Weighted cluster bounds for the Kondo–Heisenberg model on the chain at n = 1

Spin-½ electrons move on an infinite one-dimensional lattice. Each site i also has a localized spin ½, labelled i′. The bonds are j–(j+1). Each site has two bonds.

  H = Σ_bonds [−t T_ij + J′ S_i′·S_j′] + Σ_sites J_K S_i·S_i′,

with T_ij = Σ_σ (c†_iσ c_jσ + h.c.) and S_i the spin at i. Here t = 1, J′ = 0.5 and J_K = 1. There is n = 1 electron per site, and e is the ground-state energy per site. How well do clusters of 2 to 5 sites bound e from below?

Bounds are rounded outwards (lower ones down, upper ones up), and levels are rounded down unless marked “about”. Unless stated otherwise, gaps and percentages come from the printed numbers.

Single bonds. Sharing each site's terms equally among its bonds writes H as a sum of two-site operators h.
  1 per cell: h = −T_12 + 0.5(S_1·S_1′ + S_1′·S_2′ + S_2·S_2′). With N = 0 to 4 electrons the lowest levels are −0.375, −0.25 − 0.25√21 ≥ −1.3957, −0.375 − 0.25√67 ≥ −2.4214, −0.25 − 0.25√21 ≥ −1.3957 and −0.375.
The minima add, so e ≥ −2.4214.

Upper bounds come from trial states. Uncorrelated sites, filled at random so as to minimize just the on-site terms, have energy −0.75. A Fermi sea among frozen local spins (hardly any net spin) gives e ≤ −1.4376. Matrix-product states of bond dimension 16, 40 and 100 give e ≤ −1.5718, −1.5838 and −1.5868. A gap is the distance from a lower bound to −1.5868, relative to the energy −0.75 + 1.5868 = 0.8368 gained over the uncorrelated sites.

Anderson's clusters. Averaging a ground state over the lattice's symmetries keeps its energy and gives equivalent terms equal means. So if a cluster operator h has the same total coefficient, for each type of term, as one cell of H, then e = ⟨h⟩, which is at least the lowest level λ of h over all sectors of particle number and Sᶻ. Particle–hole symmetry makes a chemical potential unnecessary. A cluster's means refer to the lowest state of h, or to a mixture if there are several. The table gives the lower bound on e when each total is shared equally, and when the shares are optimized.
row | sites | bonds | largest sector | equal weights | optimized | gap | seconds
(a) | 0 1 2 | 2 | 56 | −1.8793 | −1.7375 | 18% | <0.1
(b) | 0 1 2 3 | 3 | 346 | −1.8343 | −1.7262 | 17% | 0.2
(c) | 0 1 2 3 4 | 4 | 2252 | −1.7529 | −1.6422 | 6.6% | 1
Optimized, (a) with 3 sites beats every equal-weight row.

Number the sites as listed, from 1. Row (a) has bonds 12 23. Its optimized weights round to
  h = −(T_12 + T_23)/2 + S_2·S_2′ + 0.5(S_1′·S_2′ + S_2′·S_3′)/2.
With 0, 1, 2, … electrons the lowest levels are about −0.25, −1.23, −1.737, −1.737, −1.737, −1.23, −0.25. The proved minimum gives e ≥ −1.7375.

Row (b) has bonds 12 23 34. Its optimized weights round to
  h = −0.5(T_12 + T_34)/2 − 0.5 T_23 + 0.07(S_1·S_1′ + S_4·S_4′)/2 + 0.93(S_2·S_2′ + S_3·S_3′)/2 + 0.25(S_1′·S_2′ + S_3′·S_4′)/2 + 0.25 S_2′·S_3′.
The levels are about −0.25, −0.92, −1.52, −1.62, −1.726, −1.62, −1.52, −0.92, −0.25. The proved minimum gives e ≥ −1.7262.

Row (c) has bonds 12 23 34 45. In its certificate, h is the sum over rows of the coefficient times the average of the operators.
operators | equal share | mean at equal shares (uncertified) | optimized coefficient, rounded
T_ij, total −1:
  T_12, T_45 | 1/2 | 1.48 | −0.31
  T_23, T_34 | 1/2 | 1.12 | −0.69
S_i·S_i′, total 1:
  S_1·S_1′, S_5·S_5′ | 2/5 | −0.31 | −0.04
  S_2·S_2′, S_4·S_4′ | 2/5 | −0.14 | 0.68
  S_3·S_3′ | 1/5 | −0.25 | 0.36
S_i′·S_j′, total 0.5:
  S_1′·S_2′, S_4′·S_5′ | 1/2 | −0.53 | 0.15
  S_2′·S_3′, S_3′·S_4′ | 1/2 | −0.37 | 0.35
The levels are about −0.23, −0.80, −1.31, −1.55, −1.641, −1.642, −1.641, −1.55, −1.31, −0.80, −0.23. The proved minimum gives e ≥ −1.6424. A separate certificate, not shown, has less rounded coefficients, and its own minimum over all particle numbers gives −1.6422. Equal weights let ⟨T_12⟩ exceed ⟨T_23⟩ by 0.36, and the optimum brings both to about 1.25.

Reweighting (c) gains 0.1107, or 67% of its gap at equal weights. By the unrounded bounds of separate runs, reweighting only S_i·S_i′ with S_i′·S_j′ gives 68% of that gain and only T_ij gives 18%.

The gap 0.0554 of (c) splits among the terms of H by the difference of their uncertified means:
term | coefficient per site | mean in the bound | in the best trial state | part of the gap
T_ij | −1 | 1.2515 | 1.1680 | 0.0835
S_i·S_i′ | 1 | −0.1776 | −0.2225 | −0.0449
S_i′·S_j′ | 0.5 | −0.4259 | −0.3928 | 0.0166
These approximate parts add up to 0.0552.

Result: −1.6422 ≤ e ≤ −1.5868, a gap of 6.6%. The lower bound comes from the separate certificate for row (c). The best mean-field energy found, −1.4376, is too high by 0.1492 to 0.2046.